Casimir bounds for Fe₃V as a centred triangle

Site 1 is V³⁺ (s = 1); sites 2, 3, 4 are Fe³⁺ (s = 5/2). H = Σ J Sᵢ·Sⱼ over 6 bonds (model values, cm⁻¹):
J = 20 on 1–2, 1–3, 1–4
J = −1 on 2–3, 2–4, 3–4
Bound E₀, the lowest of its 648 energies, by splitting H into solvable pieces.

Bounds are rounded outwards (lower ones down, upper ones up). Gaps come from the printed bounds.

If H is a sum of pieces, E₀ is at least the sum of their lowest eigenvalues. S(A) sums the spins on the sites A, so S(A)² = Σ s(s+1) + 2Σ Sᵢ·Sⱼ. Two such spins of sizes a and b, coupled to c (written a ⊗ b → c), have S(A)·S(B) = [c(c+1) − a(a+1) − b(b+1)]/2. Images are under the 6 symmetries generated by (3 4) and (2 3).

Minimizing each bond, E₀ ≥ −3×20×1×(5/2 + 1) − 3×(5/2)×(5/2) = −228.75. That would need S₁·S(2,3,4) = −3×3.5 = −10.5, below its minimum −8.5.

A star is a site with some of its neighbours. A linear program shares the couplings among stars:
  20 S₁·S(2,3,4) ≥ −20×1×(15/2 + 1) = −170
  −S₂·S₃ ≥ −(5/2)×(5/2) = −6.25; likewise S₂·S₄ and S₃·S₄
So E₀ ≥ −170 − 3×6.25 = −188.75.

Any state's mean energy bounds E₀ from above. A collinear state with 2, 3, 4 down satisfies every bond and gives −3×50 − 3×6.25 = −168.75. In a coupled state Sᵢ acts as gᵢS(A) (projection theorem), with g = 1 at first. Joining A to B adds the energy K times the product S(A)·S(B), where K = Σ J gᵢgⱼ over the bonds between them:
  Align S(2,3,4) to 15/2: g = 1/3, inner bonds −3×1×6.25 = −18.75.
  S₁ with S(2,3,4), 1 ⊗ 15/2 → 13/2: product (48.75 − 2 − 63.75)/2 = −8.5, K = 3×20×(1/3) = 20, energy −170.
So E₀ ≤ −18.75 − 170 = −188.75, with S = 13/2.

method | certified E₀ | relative gap to −188.75
6 bonds | ≥ −228.75 | 21%
+ 16 stars | ≥ −188.75 | 0
SDP, ⟨O†O⟩ ≥ 0 for O linear in the spins (2 moments, <0.1 s) | ≥ −277.25 | 47%
SDP, O quadratic (8 moments, <0.1 s) | ≥ −188.7501 | <0.001%
collinear | ≤ −168.75 | 11%
coupled | ≤ −188.75 | 0

The bounds meet: E₀ = −188.75 cm⁻¹ exactly, and the coupled state minimizes every piece of the last split at once.